Certifying the spin gap of a C₁₂H₁₂ non-Kekulé diradical with one pentagon in the Hubbard model

The molecule is C₁₂H₁₂, with the SMILES [CH2]C(=C)C=C1C=C([CH2])C(=C)C1=C. Its 12 carbons, numbered in that order, have one π orbital each, and the 12 bonds are 1–2–3, 4–5–6–7–8, 9–10, 11–12, 2–4, 5–11, 7–9 and 9–11. The Hamiltonian is H = −t Σ hᵢⱼ + U Σ nᵢ↑nᵢ↓, where hᵢⱼ = Σσ (c†ᵢσ cⱼσ + h.c.) hops along a bond. Here t = 1 and U = 3, so energies are in units of t.

For 12 π electrons in this finite lattice model, E(S) is the lowest energy with total spin S. Which spin lies lowest, and by how much?

Bounds are rounded outwards (lower ones down, upper ones up). Gaps and ratios come from the rounded numbers.

The Hückel levels are −2.3817, −1.8077, −1.2635, −1.0966, −0.4533, 0 (twice), 0.5576, 0.6630, 1.6101, 2.0213 and 2.1508, so 12 free electrons leave an open shell, with two in the two orbitals at 0. That level is spanned by |1⟩ − |3⟩ and |1⟩ − |4⟩ + |6⟩ − |8⟩. The odd ring on atoms 5, 6, 7, 9 and 11 puts the graph outside Lieb's theorem. The table has the first four of the seven possible spins.

S | multiplets | free electrons | E(S) ≤ (Lanczos vector)
0 | 226,512 | −14.01 | −7.623
1 | 382,239 | −14.01 | −7.760
2 | 196,625 | −12.99 | −7.206
3 | 44,044 | −11.24 | −6.296

The trial states suggest Δ = E(0) − E(1) ≈ 0.137, but a positive lower bound on Δ needs a lower bound on E(0) above −7.760. We minimize ⟨H⟩ over moments for which ⟨A†B⟩ is a positive semidefinite matrix, and verify the dual solution in interval arithmetic. The sector enters as ⟨A†Z⟩ = 0 for Z = Σnᵢ − 12 and the total Sᶻ − S and S⁺, which annihilate a multiplet's top state. Moments are averaged over the symmetry (1↔3). Rung 0 draws A and B from 1, cᵢσ, nᵢ, nᵢ↑nᵢ↓, cᵢ↑cᵢ↓ and the spins Sᵢ, and each later rung adds a family, all together with adjoints, spin-rotated images and i ↔ j.

rung | added | moments | seconds | E(0) ≥ | E(1) ≥ | Δ ≥ | Δ ≤
0 | – | 413 and 758 | 1.1 | −14.004 | −14.004 | −6.244 | 6.381
1 | nᵢ↓cᵢ↑ on the 12 atoms | 580 and 1092 | 1.7 | −8.773 | −8.565 | −1.013 | 0.942
2 | Sᶻᵢcⱼ↑ + S⁻ᵢcⱼ↓ on the 12 bonds | 1188 and 2354 | 11 | −8.155 | −8.062 | −0.395 | 0.439
3 | nᵢcⱼ↑ on the 12 bonds | 2131 and 4271 | 50 | −8.132 | −8.039 | −0.372 | 0.416

No rung proves Δ > 0: the last leaves 0.509 between the bounds on E(0), which is 3.7 times the expected gap. The differences of each rung's two lower bounds, −0.208, −0.093 and −0.093 from rung 1 on, are only estimates, and rungs 1, 2 and 3 have the sign opposite to the trial states'.

Fixing Sᶻ = 0 alone could never prove this order, since the triplet has such a component too. At rung 1 the bound with no condition on the spin is −8.773, against −8.773 for S = 0.

Some uncertified moments at rung 3, beside the symmetry-averaged trial states', are:

moment | S = 0, optimum | S = 0, trial | S = 1, optimum | S = 1, trial
⟨Sᶻ₁⟩ | 0.000 | 0.000 | 0.303 | 0.347
⟨Sᶻ₂⟩ | 0.000 | 0.000 | −0.083 | −0.120
⟨Sᶻ₄⟩ | 0.000 | 0.000 | 0.163 | 0.224
⟨Sᶻ₅⟩ | 0.000 | 0.000 | −0.030 | −0.092
⟨Sᶻ₆⟩ | 0.000 | 0.000 | 0.142 | 0.205
⟨Sᶻ₇⟩ | 0.000 | 0.000 | −0.032 | −0.070
⟨Sᶻ₈⟩ | 0.000 | 0.000 | 0.174 | 0.190
⟨Sᶻ₉⟩ | 0.000 | 0.000 | 0.011 | 0.014
⟨h₁₂⟩ | 1.031 | 1.122 | 1.027 | 1.054
⟨h₂₄⟩ | 0.916 | 0.603 | 0.924 | 0.847
⟨h₄₅⟩ | 1.091 | 1.321 | 1.056 | 1.075
⟨h₅₆⟩ | 1.017 | 0.751 | 1.026 | 1.054
⟨h₅,₁₁⟩ | 0.749 | 0.701 | 0.763 | 0.679
⟨h₆₇⟩ | 0.980 | 1.073 | 0.970 | 0.897
⟨h₇₈⟩ | 1.184 | 1.099 | 1.174 | 1.270
⟨h₇₉⟩ | 0.737 | 0.670 | 0.745 | 0.663
electrons per orbital at −0.4533 | 1.621 | 1.660 | 1.578 | 1.681
electrons per orbital at 0.0000 | 1.008 | 1.000 | 1.005 | 1.000
electrons per orbital at 0.5576 | 0.313 | 0.285 | 0.337 | 0.271
electrons per orbital at 0.6630 | 0.252 | 0.288 | 0.294 | 0.267

For other values of U the first rungs give these lower bounds on Δ.

U | E(1) ≤ | E(0) ≤ | difference | rung 1 | rung 2
1 | −11.468 | −11.370 | 0.098 | −0.333 | −0.128
2 | −9.398 | −9.265 | 0.133 | −0.705 | −0.275
4 | −6.495 | −6.367 | 0.128 | −1.214 | −0.465
8 | −3.730 | −3.646 | 0.084 | −1.305 | −0.444
16 | −1.943 | −1.898 | 0.045 | −0.899 | −0.260